A moment hierarchy for spins 3/2 on a polyhedron of 6 quadrilaterals, 6 pentagons and 6 hexagons

All 29 sites have spin s = 3/2. H = Σ J Sᵢ·Sⱼ over 45 bonds:
J = 1 on the path 1–2–…–29, 1–8, 1–14, 2–19, 3–28, 4–7, 5–27, 6–25, 7–10, 9–13, 11–24, 12–15, 15–18, 16–23, 17–21, 20–29, 22–29, 26–29
It has 2.9×10¹⁷ states and 12 site symmetries. Enclose its ground-state energy E₀.

Bounds are rounded outwards (lower ones down, upper ones up). Gaps and percentages come from the printed bounds.

Luttinger–Tisza. As a matrix, J + diag(μ) ⪰ 0 for μ = 2.79 on {1,3,11,19,23,25}, 2.98 on {2,24}, 2.78 on {4,6,8,10,12,14,16,18,20,22,26,28}, 2.08 on {5,9,13,17,21,27} and 3.99 on {7,15,29}. Then H + ½Σ μSᵢ² is a sum of squares, and E₀ ≥ −½Σ μ s(s+1) = −½(6×2.79×3.75 + 2×2.98×3.75 + 12×2.78×3.75 + 6×2.08×3.75 + 3×3.99×3.75) ≥ −150.96. With s² instead, unentangled states have ⟨H⟩ ≥ −90.58.

Or split H into solvable pieces and their symmetry images, and add up the minima. S(A) sums the spins on the sites A:
  0.5 S₇·S(4,6,8,10) ≥ −0.5×(3/2)×(6 + 1) = −5.25; likewise S₁₅·S(12,14,16,18) and S₂₉·S(20,22,26,28)
  0.5 S₁·S(2,8,14) ≥ −0.5×(3/2)×(9/2 + 1) = −4.125 [6 images]
  0.5 S₂·S(1,3,19) ≥ −0.5×(3/2)×(9/2 + 1) = −4.125; likewise S₂₄·S(11,23,25)
  0.5 S₄·S(3,5,7) ≥ −0.5×(3/2)×(9/2 + 1) = −4.125 [12 images]
  0.5 S₅·S(4,6,27) ≥ −0.5×(3/2)×(9/2 + 1) = −4.125 [6 images]
Pairs in several pieces get their full J: 2×0.5 = 1 on 1–2, 1–8, 4–5, 4–7, 5–27 (and pairs equivalent by symmetry). So E₀ ≥ −3×5.25 − 6×4.125 − 2×4.125 − 12×4.125 − 6×4.125 = −123. Luttinger–Tisza's optimum would make 0.5 S₇·S(4,6,8,10) ≈ −7.5, below its minimum.

Matrix-product states of spin 3/2 keeping 10, 30, 100 and 300 multiplets (110 s) certify E₀ ≤ −102.47, −105.35, −106.29 and −106.51. From below, minimize ⟨H⟩ over moments that obey ⟨O†O⟩ ≥ 0 for O in a growing span of operators, and two commutator conditions that any ground state meets. Quadratics are Sᵢ·Sⱼ, Sᵢ×Sⱼ and the symmetric traceless tensors SᵢᵃSⱼᵇ (also with i = j). Gaps are relative to the best trial energy, −106.51:
  the identity and the 29 spins, which is Luttinger–Tisza with the best μ (47 moments, <0.1 s): E₀ ≥ −150.78, gap 42%
  + quadratics on the 45 bonds (464 moments, 0.3 s): E₀ ≥ −110.53, gap 3.8%
  + quadratics on 129 pairs within distance 2 (2216 moments, 8 s): E₀ ≥ −109.61, gap 2.9%
  + ⟨[H, Sᵢ·Sⱼ×Sₖ]⟩ = 0 on connected sites (2216 moments, 9 s): E₀ ≥ −109.56, gap 2.9%
  + ⟨[O†, [H, O]]⟩ ≥ 0 on bonds (2216 moments, 9 s): no gain at this precision
So −3.778 ≤ E₀/29 ≤ −3.672. Entanglement gains at least −90.58 + 106.51 = 15.93, and the enclosure's width, 3.05, is 19% of that.

The quadratics gain 41.17 in reaching −109.61. That bound falls to −113.31 (9% of the gain lost) without Sᵢ·Sⱼ, falls to −136.08 (64% of the gain lost) without Sᵢ×Sⱼ and barely changes without the tensors.

Uncertified mean ⟨Sᵢ·Sⱼ⟩ in the last relaxation (trial state in brackets), for 99 of the 406 pairs:
  distance 1: −2.61 (−2.56) on 6 pairs like 1–2, −2.39 (−2.38) on 12 pairs like 1–8, −2.58 (−2.32) on 12 pairs like 4–5, −2.52 (−2.49) on 12 pairs like 4–7, −1.34 (−1.60) on 3 pairs like 5–27
  distance 2: 1.93 (1.93) on 6 pairs like 1–3, 1.76 (1.78) on 12 pairs like 1–7
  distance 3: −1.75 (−1.77) on 12 pairs like 1–4
  distance 4: 1.23 (1.04) on 12 pairs like 1–5
  distance 5: −1.49 (−1.49) on 12 pairs like 1–22
The pieces' gap of 15% arises as the trial state's unrounded correlations give 0.5 S₇·S(4,6,8,10) ≈ −4.98 against −5.25, 0.5 S₁·S(2,8,14) ≈ −3.66 against −4.125, 0.5 S₂·S(1,3,19) ≈ −3.85 against −4.125, 0.5 S₄·S(3,5,7) ≈ −3.60 against −4.125 and 0.5 S₅·S(4,6,27) ≈ −3.1 against −4.125.

With ⟨H⟩ at most the trial energy, quadratics and commutators certify that in any ground state ⟨Sᵢ·Sⱼ⟩, averaged over the 3 pairs like 5–27, is in [−2.84, 1.16], which leaves its sign open. Likewise S(S+1) ≤ 40.2, so the total spin is at most 11/2.